Temple and Schur bounds for Fe₂Ni₂ as a butterfly

Sites 1, 2 are Fe³⁺ (s = 5/2); sites 3, 4 are Ni²⁺ (s = 1). H = Σ J Sᵢ·Sⱼ over 5 bonds (model values, cm⁻¹):
J = 45 on 2–3
J = 40 on 1–4
J = 20 on 1–2, 1–3
J = 16 on 2–4
Bound E(S), the lowest energy of total spin S, and find the ground state's spin.

Bounds are rounded outwards (lower ones down, upper ones up), and the squared elements w and the terms of Schur's sum are rounded up. Errors and differences come from the printed numbers.

With S(…) summing spins, H is H₀ = 40 S₁·S₄ + 45 S₂·S₃ + 20 S(1,4)·S(2,3) plus V = −4 S₂·S₄ − 20 S₃·S₄. If S(1,4) and S(2,3) have spins a and b, H₀ has Kambe's levels ε = 10 a(a+1) + 12.5 b(b+1) + 10 S(S+1) − 456.875. Piece by piece,
  −4 S₂·S₄ ≥ −4×(5/2)×1 = −10
  −20 S₃·S₄ ≥ −20×1×1 = −20
So V ≥ −10 − 20 = −30.

By Weyl, a sector's nth level is at least its nth ε − 30; ρ is this bound for n = 2. Its first Kambe state has ⟨H⟩ = η ≥ E, where each bond of V adds J × projection factors × the dot product of the groups it joins. V's squared elements w to other states follow from 6j symbols, and only nonzero ones are listed. Temple gives E ≥ η − Σw/(ρ − η) if η < ρ. The Schur complement gives E ≥ L if L < ρ and Σ w/(ε − 30 − L) ≤ η − L.

S = 0, 3 multiplets: (a, b) = (3/2, 3/2) at ε = −372.5, (5/2, 5/2) at −260, (7/2, 7/2) at −102.5.
  η = −372.5 − 4×(7/5)×(−2/5)×(−15/4) − 20×(−2/5)×(−2/5)×(−15/4) = −368.9, and ρ = −290.
  To (5/2, 5/2) at −260: w = (−4 + 20)²×98/75 < 334.507
  Temple: E ≥ −368.9 − 334.507/78.9 ≥ −373.14.
  Schur: L = −372.94 works, as 334.507/82.94 ≤ 4.03313 ≤ 4.04.

S = 1, 7 multiplets: (a, b) = (3/2, 3/2) at ε = −352.5, (5/2, 3/2) at −302.5, (3/2, 5/2) at −290, (5/2, 5/2) at −240, …
  η = −352.5 − 4×(7/5)×(−2/5)×(−11/4) − 20×(−2/5)×(−2/5)×(−11/4) = −349.86, and ρ = −332.5.
  To (5/2, 3/2) at −302.5: w = (−7×4 + 2×20)²×21/625 = 4.8384
  To (3/2, 5/2) at −290: w = (−4 + 20)²×84/625 < 34.41
  To (5/2, 5/2) at −240: w = (−4 + 20)²×686/625 < 281
  Temple: E ≥ −349.86 − 320.2484/17.36 ≥ −368.31.
  Schur: L = −354.41 works, as 4.8384/21.91 + 34.41/34.41 + 281/84.41 ≤ 0.221 + 1 + 3.329 = 4.55 ≤ 4.55.

Diagonalization certifies −371.7586 ≤ E(0) ≤ −371.7585. Errors from that upper end, relative to η − E ≈ −368.9 + 371.7585 = 2.8585, with Schur and Ritz keeping the lowest Kambe states exactly:
  Weyl: ≥ −402.5 (1075%)
  Temple: ≥ −373.14 (48%)
  1 state: ≥ −372.94 (41%), ≤ −368.9 (100%)
  2 states: ≥ −371.7624 (0.14%), ≤ −371.745 (0.47%)
With the true second level, about −252.229, in place of ρ, Temple's formula would give −368.9 − 334.507/116.671 ≈ −371.7671, an error of 0.30%.

For other spins Weyl gives E(2) ≥ −342.5 from (3/2, 3/2), E(3) ≥ −282.5 from (3/2, 3/2), E(4) ≥ −152.5 from (5/2, 3/2), and no less for the rest. So S = 0 is lowest, by between −354.41 + 371.7585 = 17.3485 and −349.86 + 371.7586 = 21.8986 cm⁻¹.